Two-photon Rabi model with a Kerr term: can a converged truncation be trusted?

A doublet (σz = ±1, σ₊ = σ₋† = |↑⟩⟨↓|) couples to an untruncated oscillator a. In units of a's quantum,
H = a†a + 6σz + 0.0005a†²a² + 0.48(a² + a†²)(σ₊ + σ₋).
Among the states that H connects to |1,↓⟩ (one quantum), the lowest level seems to settle when a few are kept. Is that plateau the sector's ground energy?

Bounds are rounded outwards (lower ones down, upper ones up). Gaps and percentages come from the printed numbers, and the percentage for the plateau is rounded up.

a²σ₊ annihilates |1,↓⟩, and a†²σ₊ and a†²σ₋ alternately generate |1,↓⟩, |3,↑⟩, |5,↓⟩, |7,↑⟩, |9,↓⟩, …. In this chain d(n) = ⟨n|H|n⟩ and β(n) = ⟨n−1|H|n⟩², counting sites from 0.
|4j+1,↓⟩: d(2j) = (4j+1) − 6 + 0.0005(4j+1)(4j) = 0.008j² + 4.002j − 5, β(2j) = 0.2304(4j+1)(4j).
|4j+3,↑⟩: d(2j+1) = (4j+3) + 6 + 0.0005(4j+3)(4j+2) = 0.008j² + 4.01j + 9.003, β(2j+1) = 0.2304(4j+3)(4j+2).
Thus d = −5, 9.003, −0.99, 13.021, 3.036, 17.055, 7.078, 21.105, … and β = 0, 1.3824, 4.608, 9.6768, 16.5888, 25.344, 35.9424, 48.384, ….

Cut after sites 1, 2, 3, 4, 6 and 8, the chain gives the upper bounds −5.0980353, −5.1064203, −5.1077888, −5.1079944, −5.1080415 and −5.1080435.

Further along, a flat wave of alternating sign has about this energy:
n | (d(n) + d(n+1))/2 | β(n+1) | β(n+2) | mean d minus both √β
2 | 6.0155 | 9.6768 | 16.5888 | −1.17
4 | 10.0455 | 25.344 | 35.9424 | −0.984
10 | 22.2315 | 116.5824 | 138.24 | −0.323
20 | 42.8615 | 416.1024 | 456.192 | 1.10
40 | 85.3215 | 1568.1024 | 1645.056 | 5.16
100 | 222.3015 | 9447.7824 | 9635.328 | 26.9
200 | 482.6015 | 37326.1824 | 37698.048 | 95.2
400 | 1123.2015 | 148378.9824 | 149119.488 | 352

For any weight q > 0, a link can lower the energy by at most qψ(n)² + (β/q)ψ(n−1)², by a completed square. So H ≥ diag R, with R(n) = d(n) − q(n) − β(n+1)/q(n+1) and q(0) = 0. The weights q(2j) = 0.5(4j+1) and q(2j+1) = 0.64(4j+3) give, for n ≥ 1,
R(2j) = 0.008j² + 4.002j − 5 − 0.5(4j+1) − 0.36(4j+2) = 0.008j² + 0.562j − 6.22,
R(2j+1) = 0.008j² + 4.01j + 9.003 − 0.64(4j+3) − 0.4608(4j+4) = 0.008j² − 0.3932j + 5.2398.
So the lowest energy is E ≥ R(0) = −5.72.

Now keep up to 8 sites exact. Beyond site 7, R(n) ≥ R(8) = −3.844 ≥ x = −5.10806, so there the pivots of H − x, eliminated inwards by p(n) = d(n) − x − β(n+1)/p(n+1), are at least q(n). From q(8) = 8.5, rounding down:
p(7): 26.21306 − 62.6688/8.5 → 18.84026
p(6): 12.18606 − 48.384/18.84026 → 9.61794
p(5): 22.16306 − 35.9424/9.61794 → 18.42604
p(4): 8.14406 − 25.344/18.42604 → 6.76861
p(3): 18.12906 − 16.5888/6.76861 → 15.67821
p(2): 4.11806 − 9.6768/15.67821 → 3.50084
p(1): 14.11106 − 4.608/3.50084 → 12.7948
p(0): 0.10806 − 1.3824/12.7948 → 0.00001
All are positive, so E ≥ −5.10806. Each row below is a separate certificate, whose pivots keep more digits than the worked ones. With S = d(0) − E ≈ 0.108:
last site kept | lower (pivots) | upper (chain cut there) | gap/S | time
1 | −5.65 (tail) | −5.09 | 5.2 | 3 ms
2 | −5.118 | −5.106 | 0.11 | 3 ms
3 | −5.10822 | −5.10778 | 0.0041 | 4 ms
4 | −5.10821 | −5.10799 | 0.0020 | 3 ms
6 | −5.1080488 | −5.1080415 | 6.8e-5 | 4 ms
7 | −5.10804403 | −5.10804316 | 8.1e-6 | 4 ms
(tail): set by the least R further out.

So the plateau is the lowest level, to within 0.0005% of S. The last trial state peaks on site 0, |1,↓⟩, with ⟨a†a⟩ ≈ 1.03 and ⟨σz⟩ ≈ −0.983 (uncertified). The first bound is short by 567% of S.